Is there a complete gap above band 2 of an orthorhombic lattice with space group Pba2?

An atom in the infinite continuum has H = −∇² + V with

V = 1.5 cos z − 1.5 sin z − 2.5 cos x cos y cos z − 1.5 sin 2x sin y.

The coordinates are the phases bᵢ·r of the cell's reciprocal basis, so ∇² = ∂x² + 1.5∂y² + 2∂z², with energies in units of ħ²b₁²/2m. Reciprocal vectors G = (h, j, l) have integer entries, and |G|² = h² + 1.5j² + 2l². Bound Δ = min E₃(k) − max E₂(k), over the whole Brillouin zone of the primitive cell.

Bounds are rounded outwards (lower ones down, upper ones up), and squared distances are rounded up. Percentages and bounds on Δ come from the printed numbers, unless marked “before rounding” or “by slope”.

Term by term V ≥ −(1.5×1 + 1.5×1 + 2.5×1 + 1.5×1) = −7, and subdividing the cell proves V ≥ v = −4.35. Treated as separate oscillators (uncertified), the wells give no gap above band 2, to the digits shown.

well at (in units of π) | per primitive cell | V | curvatures κ | quanta √(2κ) | lowest level
(0.15, 0.83, 0.87) | 4 | −4.35 | 1.24, 6.41, 7.60 | 1.57, 3.58, 3.90 | 0.18

Symmetry and time reversal leave 1/8 of the zone, a polyhedron with corners Γ = (0, 0, 0), X = (1/2, 0, 0), Y = (0, 1/2, 0), Z = (0, 0, 1/2), S = (1/2, 1/2, 0), U = (1/2, 0, 1/2), T = (0, 1/2, 1/2) and R = (1/2, 1/2, 1/2), where |k|² ≤ 9/8. Plane waves up to a cutoff give upper bounds. On the rest H(k) ≥ d(G) = (|G| − |k|max)² − 4.35. If every d exceeds 0.5, subtracting Σ V|G⟩⟨G|V/(d − 0.5) over them (Schur) gives a lower matrix, whose levels below 0.5 are lower bounds at every k. Where a coarse search puts the edges, the two matrices give:

G² up to | waves | least d | E₂ at Z | E₃ at S
4.5 | 29 | (√5.5 − 1.06)² − 4.35 ≈ −2.7 | ≤ −0.195, no lower bound | ≤ −0.082, no lower bound
9 | 71 | (√9.5 − 1.06)² − 4.35 ≈ −0.3 | ≤ −0.339, no lower bound | ≤ −0.199, no lower bound
15.5 | 149 | (√16 − 1.06)² − 4.35 ≈ 4.3 | [−0.486, −0.462] | [−0.255, −0.243]
23.5 | 273 | (√24 − 1.06)² − 4.35 ≈ 10.4 | [−0.4721, −0.4709] | [−0.24610, −0.24545]
32.5 | 439 | (√33 − 1.06)² − 4.35 ≈ 17.6 | [−0.47154, −0.47143] | [−0.245692, −0.245672]

With 439 waves, the symmetry points and corners (not all listed) show that Δ ≤ −0.245 + 0.472 = 0.227:

k | levels for V = 0 | lower bands, roughly | E₂ | E₃
Γ | 0, 1 (×2) | −1.14 | [−0.499, −0.498] | [−0.103, −0.102]
X | 1/4 (×2), 7/4 (×4) | −0.93 | [−0.928, −0.927] | [0.327, 0.328]
Y | 3/8 (×2), 11/8 (×4) | −0.84 | [−0.840, −0.839] | [0.010, 0.011]
Z | 1/2 (×2), 3/2 (×4) | −1.09 | [−0.472, −0.471] | [−0.050, −0.049]
S | 5/8 (×4) | −0.78 | [−0.780, −0.779] | [−0.246, −0.245]

In between, use that H(k) − |k|² is affine in k. Cut the domain into six cells and freeze the two lowest states of each centre. Their top Ritz value is at least E₂ and convex in k, so the corners prove E₂ ≤ −0.004:

corners | top Ritz value there
Γ, Z, T, R | −0.037, −0.255, −0.520, −0.506
Γ, Z, U, R | −0.086, −0.296, −0.766, −0.493
Γ, Y, T, R | −0.004, −0.660, −0.610, −0.438
Γ, Y, S, R | −0.158, −0.629, −0.623, −0.330
Γ, X, U, R | −0.202, −0.788, −0.726, −0.410
Γ, X, S, R | −0.284, −0.795, −0.607, −0.313

For E₃, cut the domain afresh, and in each cell add to the lower matrix a large multiple of the projector on the centre's two lowest states. That has rank two, so the least eigenvalue μ is still at most E₃. For any point c, μ − |k − c|² is concave in k, so its least value at the corners bounds the whole cell. With rounded entries this gives E₃ ≥ −0.584:

corners | μ there | c | squared distance to c | least difference
Γ, Z, T, R | −0.137, −0.085, −0.084, −0.353 | (0.3, 0.3, 0.3) | 0.405, 0.305, 0.230, 0.180 | −0.542
Γ, Z, U, R | −0.203, −0.157, 0.321, −0.359 | (0.28, 0.28, 0.28) | 0.353, 0.293, 0.263, 0.218 | −0.577
Γ, Y, T, R | −0.131, −0.030, 0.032, −0.323 | (0.29, 0.29, 0.29) | 0.379, 0.319, 0.239, 0.199 | −0.522
Γ, Y, S, R | −0.172, −0.096, −0.362, −0.299 | (0.33, 0.33, 0.22) | 0.370, 0.250, 0.170, 0.230 | −0.542
Γ, X, U, R | −0.239, 0.310, 0.347, −0.345 | (0.27, 0.27, 0.27) | 0.329, 0.309, 0.269, 0.239 | −0.584
Γ, X, S, R | −0.229, 0.273, −0.377, −0.314 | (0.31, 0.31, 0.22) | 0.338, 0.278, 0.188, 0.248 | −0.567

Conversely, E₂ ≥ −0.47154 at Z and E₃ ≤ −0.245672 at S, so Δ ≤ 0.225868. The slack is the distance to that, as a share of its size. Now bisect the worst cell repeatedly, each half keeping its parent's bound if that is better. Here the corner values and distances aren't rounded. For comparison, the last column uses only that √(E + 4.35) has slope at most 1 in k, with at least as many cells.

cells | max E₂ ≤ | min E₃ ≥ | Δ ≥ | slack | time | Δ ≥, by slope
6 + 6 | −0.004 | −0.576 | −0.572 | 353% | 2.6 s | −4.510
8 + 8 | −0.086 | −0.564 | −0.478 | 312% | 4.0 s | −4.231
40 + 40 | −0.376 | −0.315 | 0.061 | 73% | 30 s | −2.053
200 + 200 | −0.4681 | −0.2472 | 0.2209 | 2.2% | 150 s | −1.015
800 + 800 | −0.47143 | −0.24570 | 0.22573 | 0.061% | 570 s | −0.480

So 0.22573 ≤ Δ ≤ 0.225868, and the gap is complete. Before rounding, the cutoff's uncertainty in the two levels behind the upper bound makes up nearly all of this interval. Discarding the cells whose bounds rule them out puts the maximum within 0.12 of Z and the minimum within 0.11 of S, up to symmetry, so the gap is indirect.

The same proof at other depths gives:

V scaled by | max E₂ | min E₃ | Δ
0.25 | [1.043, 1.054] | [0.555, 0.563] | [−0.499, −0.480]
0.5 | [0.689, 0.692] | [0.382, 0.386] | [−0.310, −0.303]
0.75 | [0.137, 0.140] | [0.108, 0.111] | [−0.032, −0.026]
1 | [−0.47154, −0.47143] | [−0.24570, −0.245672] | [0.22573, 0.225868]

The gap opens between 0.75 and 1 times this depth.